Error bounds on the dipole moment μ_z of iminoborane

Iminoborane, HBNH, is linear, in the order H–B–N–H′ along z. It has B–H = 1.18 Å, B–N = 1.24 Å and N–H′ = 1.00 Å. Ĥ is the Coulomb Hamiltonian of 8 electrons (6 more are frozen) in 9 orbitals: 4σ² 5σ² 1π⁴ of Hartree–Fock (RHF) in cc-pVDZ, and the 5 virtual combinations closest to the STO-3G space. Its rounded integrals define a finite-basis problem, not the continuum one. Energies are in mEh, with totals counted from E(RHF) = −80.300 Eh. The Fock levels are 4σ −730 (57% on N), 5σ −606, 1π −421 (72% on N), 2π 336 (73% on B), 6σ 464 (40% on B), 7σ 627 (39% on H′) and 8σ 1262 (53% on B). Percentages are uncertified weights of orbitals on atoms and, below, of vectors in excitations i → a of the RHF determinant (only the largest are listed).

ψ is the lowest of 1436 ¹A₁ states (in C₂v), and A is the dipole moment μ_z, Σqz over all charges q, about the centre of nuclear charge (in D). Operators are projected on these states. Enclose ⟨A⟩ in ψ from the means E, a and standard deviations σ, Δ of Ĥ, A in trial states φ: the normalized Møller–Plesset wavefunctions through a given order. A sharp floor under the second level may be used. Bounds are rounded outwards. Widths are taken from the printed bounds; other table entries, intermediate steps and diagnostics use unrounded values.

As an exception, ratios quoted in the text come from the printed numbers. Bounds on sin θ and the margin after ± are rounded up, and the worst-case cos θ down.

The one-electron matrix of A has the rounded eigenvalues −7.74, −2.92, −2.66 (×2), 1.2, 3.38 (×2), 5.32, 9.61, and the frozen electrons add −3.07. Filling the unrounded ones from either end with 4 pairs gives A₋ = −35.1 ≤ A ≤ A₊ = 40.3. Shell by shell, RHF gives −3.073 (frozen electrons) − 2×2.934 (4σ) + 2×6.872 (5σ) − 4×1.229 (1π) ≈ −0.11. The determinant's Δ² = 4×2.57² (1π → 2π) + 2×2.35² (5σ → 6σ) + 2×1.62² (4σ → 7σ) + 2×1.57² (4σ → 6σ) + 2×0.795² (5σ → 7σ) + 2×0.519² (4σ → 8σ) + … ≈ 7.04², and its σ² = 399² is 36% 1π² → 2π², 15% 4σ 1π → 2π 8σ and 6.6% 5σ 1π → 2π 8σ. The second ¹A₁ level (93% 1π → 2π), rounded down, is β = 277. A verified Cholesky factorization of Ĥ − β plus a rank-one term proves that only ψ lies below it (this step needs the whole matrix, and is not timed below).

Write ψ = φ cos θ + χ sin θ, with χ ⊥ φ. Any admixture of levels above β adds to the spread of φ's energy, so (Temple, Eckart) tan θ ≤ σ/(β − E), which for order 1 is 161.7/(277 + 81.5): at worst, sin θ = 0.412 and cos θ = 0.9111. If B ⪰ 0 has mean b in φ, Cauchy–Schwarz gives ⟨B⟩ ≥ ⟨ψ|B|φ⟩²/b ≥ (b cos θ − Δ sin θ)²/b for a positive bracket (Weinhold). Here a = 0.06 and Δ = 6.383. For B = A + 35.1 the bracket is 35.16×0.9111 − 6.383×0.412 = 29.40, so ⟨A⟩ ≥ −35.1 + 29.40²/35.16 ≈ −11. For B = 40.3 − A the bracket is 40.24×0.9111 − 6.383×0.412 = 34.03, so ⟨A⟩ ≤ 40.3 − 34.03²/40.24 ≈ 12. Without Δ, the bound a ± (A₊ − A₋) sin θ = 0.06 ± 31.1 is 2.8 times as wide.

The same steps for each trial state, with the milliseconds taken to find it, give:
φ | dimension | ms | E | σ | a | Δ | sin θ ≤ | lower | upper
RHF | 1 | <0.1 | 0.0 | 399 | −0.11 | 7.04 | 0.822 | −29.4 | 33.0
order 1 | 78 | 2 | −81.5 | 162 | 0.06 | 6.38 | 0.412 | −10.5 | 11.5
order 2 | 751 | 3 | −91.1 | 76.4 | 0.46 | 6.28 | 0.204 | −3.5 | 4.6
order 3 | 1380 | 4 | −92.9 | 39.0 | 0.40 | 6.18 | 0.105 | −1.3 | 2.2
order 4 | 1436 | 5 | −93.3 | 20.0 | 0.45 | 6.18 | 0.0540 | −0.4 | 1.3
order 6 | 1436 | 6 | −93.4 | 5.52 | 0.44 | 6.17 | 0.0150 | 0.24 | 0.64
order 8 | 1436 | 8 | −93.4 | 1.69 | 0.44 | 6.16 | 0.00457 | 0.37 | 0.50

The RHF value, −0.114, is first excluded by order 6, and order 8 proves that correlation in this space raises ⟨A⟩ by 0.48 to 0.62 D. ⟨A⟩ is positive, as order 6 is the first to prove, so that the H end is the negative one; RHF has it wrong. The width at order 8 is 24% of 0.550, the distance from RHF's −0.114 to the uncertified true 0.436.

Diagonalization (uncertified) gives E₀ = −93.39 and ⟨A⟩ = 0.436, and locates the slack. For some of the trial states, the table compares the bound on sin θ that an exact E₀ would allow with the true value, and then shows what the error χ is made of and how much it changes ⟨A⟩:
φ | E − E₀ | Eckart's √((E − E₀)/(β − E₀)) | true sin θ | χ | unsigned cosine of χ and (A − a)φ | linear term, sin 2θ ⟨χ, Aφ⟩ | ⟨A⟩ − a
order 1 | 12 | 0.18 | 0.094 | 41% doubles | 0.31 | 0.37 | 0.38
order 2 | 2.3 | 0.080 | 0.038 | 66% doubles | 0.068 | −0.033 | −0.026
order 3 | 0.53 | 0.038 | 0.018 | 46% doubles | 0.15 | 0.034 | 0.035
order 4 | 0.13 | 0.019 | 0.0085 | 53% doubles | 0.16 | −0.017 | −0.017
order 6 | 0.0085 | 0.0048 | 0.0020 | 46% doubles | 0.10 | −0.0025 | −0.0025

At order 2, the bound on sin θ is 5.4 times the truth: it allows for an error only 370 above E₀, while the root-mean-square excitation is 2010. For order 2, (A − a)φ is 94% singles and χ mainly doubles, and taking the two as parallel overstates the linear term 15-fold.

With order 8's sin θ ≤ 0.00457, other observables are bounded too:
observable | range | RHF | a | Δ | lower | upper
quadrupole moment Θ_zz, ½Σq(3z² − r²) over all charges q, about the centre of nuclear charge (in ea₀²) | [−30.9, 25.2] | 3.89 | 3.81 | 8.08 | 3.73 | 3.89
N–H′ midpoint density, the density of all electrons halfway between those nuclei (in a₀⁻³) | [0.128, 0.638] | 0.4306 | 0.4302 | 0.167 | 0.4286 | 0.4318

Varying B–N, with new orbitals, order 8 gives:
B–N | β − E | σ | sin θ ≤ | range | a | Δ | lower | upper
1.10 Å | 461 | 0.467 | 0.00102 | [−32.8, 38.6] | 0.834 | 5.96 | 0.821 | 0.847
1.24 Å | 370 | 1.69 | 0.00457 | [−35.1, 40.3] | 0.44 | 6.16 | 0.37 | 0.50
1.50 Å | 244 | 104 | 0.392 | [−39.5, 43.6] | −0.1 | 6.56 | −10.8 | 11.2
1.70 Å | −335 | 1430 | no bound | – | – | – | – | –
2.00 Å | −3617 | 1850 | no bound | – | – | – | – | –